Delsarte–Yudin bounds for 66 particles on the sphere S⁶ with the Gaussian core exp(−4r²)

N = 66 classical particles lie on the unit sphere in ℝ⁷, and r is the chord between two. The energy E sums exp(−4r²) over all 2145 pairs, and E₀ is its minimum.

Bounds are rounded outwards (lower ones down, upper ones up). Gaps come from the printed bounds.

With t = x·y = 1 − r²/2, a pair has f(t) = exp(8t − 8). The zonal polynomials of S⁶ are P₁ = t, P₂ = (7t² − 1)/6, P₃ = (3t³ − t)/2, P₄ = (33t⁴ − 18t² + 1)/16, P₅ = (143t⁵ − 110t³ + 15t)/48, P₆ = (143t⁶ − 143t⁴ + 33t² − 1)/32, … By the addition theorem, each structure factor S_k = 1 + (1/33) Σ_pairs P_k(t) is a sum of squares. For h = Σ c_k P_k,
E = 2178 c₀ − 33 h(1) + Σ_pairs (f − h) + 33 Σ_(k≥1) c_k S_k,
so E₀ ≥ 2178 c₀ − 33 h(1) if h ≤ f and c₁, c₂, … ≥ 0.

Where should h touch f? The uniform moments are ⟨t^j⟩ = 0, 1/7, 0, 1/21, 0, 5/231, … If S₁ to S_m vanished, a particle's 65 partners would have Σ t^j = 66⟨t^j⟩ − 1 = −1, 59/7, −1, 15/7, −1, 3/7, … up to j = m. Rule m, the Gauss or Radau quadrature for these sums, puts w partners at each root t of a polynomial. As f's derivatives are nonnegative, its Hermite interpolant there is an h ≤ f. Each has c_k ≥ 0, and proves E₀ ≥ 33 Σ w f. The last column is the rule's own 1 + Σ w P_(m+1)(t), which no real configuration can make negative. All entries are calculated from the unrounded t and w.
m | polynomial | t (w) | f(t) | lower bound | S_(m+1)
1 | 65t + 1 | −0.015 (65) | 0.0002966 | 0.63 | −9.8
2 | (t + 1)(112t − 13) | −1 (7.66), 0.116 (57.34) | 1.125×10⁻⁷, 0.0008490 | 1.60 | −9.8
3 | 203t² + 21t − 26 | −0.413 (29.23), 0.310 (35.77) | 1.229×10⁻⁵, 0.004002 | 4.73 | −2.0
4 | (t + 1)(117t² − 5t − 13) | −1 (1.34), −0.313 (33.36), 0.355 (30.3) | 1.125×10⁻⁷, 2.750×10⁻⁵, 0.005759 | 5.789 | −0.80
5 | 93t³ + 63t² − 17t − 7 | −0.788 (3.8), −0.259 (32.81), 0.369 (28.38) | 6.127×10⁻⁷, 4.239×10⁻⁵, 0.006439 | 6.077 | 2.5
At m = 6, the rule has a root outside (−1, 1). Rule 5 has S₇ = 2.1, S₈ = −0.28, S₉ = 0.59, S₁₀ = 1.4, S₁₁ = 1.1.

For an explicit h of degree 5, round the nodes to −0.8, −0.8, −0.3, −0.3, 0.4, 0.4 (doubled where h is tangent). Calculated unrounded and shown to 6 decimals, f's divided differences are
order 0: 0.000001, 0.000001, 0.00003, 0.00003, 0.00823, 0.00823
order 1: 0.000004, 0.00006, 0.000243, 0.011713, 0.065838
order 2: 0.000111, 0.000367, 0.016385, 0.077321
order 3: 0.000514, 0.013348, 0.087051
order 4: 0.010696, 0.061419
order 5: 0.042269
h = 0.000001 + 0.000004(t + 0.8) + 0.000111(t + 0.8)² + 0.000514(t + 0.8)²(t + 0.3) + 0.010696(t + 0.8)²(t + 0.3)² + 0.042269(t + 0.8)²(t + 0.3)²(t − 0.4)
= −0.000184 − 0.000089t + 0.012906t² + 0.058282t³ + 0.08678t⁴ + 0.042269t⁵
= 0.005792 + 0.025743 P₁ + 0.051635 P₂ + 0.060531 P₃ + 0.042075 P₄ + 0.014188 P₅.
Here f − h = (t + 0.8)²(t + 0.3)²(t − 0.4)² f⁽⁶⁾(ξ)/720 ≥ 0, h(1) = 0.19996 and E₀ ≥ 6.01.

Rule 5 violates S₈ ≥ 0. Linear programs go further, with h ≤ f proved in interval arithmetic.
degree | k > 5 held at S_k ≈ 0 | nearest shells t (w) with w ≥ 0.01, uncertified | lower bound | next S_k ≤ −0.002 (k ≤ 20) | seconds
8 | 8 | −0.755 (3.96), −0.255 (32.55), 0.37 (28.3) | 6.085 | – | 0.04

The best of 1000 numerical descents has, numerically, 33 kinds of site, with t from −1 to 0.496. Its verified energy gives 6.085 ≤ E₀ ≤ 6.503. Relative to the upper bound, the gap is 90% at degree 1, 75% at 2, 27% at 3, 11% at 4, 6.6% at 5 and 6.4% at 8.

Of the remaining gap of 0.418, Σ (f − h) supplies 83.9% (all shares are uncertified, and from unrounded values). Here the trial's pairs are assigned to the relaxed optimum's nearest shell in t:
r | partners, relaxed | partners, trial | share of gap
1.123 | 28.3 | 30.67 | 68.0%
1.584 | 32.5 | 33.33 | 15.9%
1.874 | 3.96 | 0 | 0%
2.000 | 0.19 | 1 | under 0.1%
The S_k supply 16.1%. Forbidding P_k at degree 8 adds the last column to the relative gap. A 0 means zero within the solvers' tolerance.
k | c_k | relaxed S_k | trial S_k | share of gap | loss
1 | 0.0244 | 0 | 0 | 0% | 93%
2 | 0.0480 | 0 | 0.00070 | 0.3% | 83%
3 | 0.0555 | 0 | 0 | 0% | 65%
4 | 0.0387 | 0 | 0.014 | 4.2% | 21%
5 | 0.0134 | 0 | 0 | 0% | 4.5%
6 | 0 | 2.6 | 3.4 | 0% | 0
7 | 0 | 1.9 | 0 | 0% | 0
8 | 0.000973 | 0 | 1.5 | 11.6% | 0.13%

No slack term can exceed the gap, so a ground state has every r ≥ 0.37 (by interval bounds on the last f − h; the trial's least is 1.004).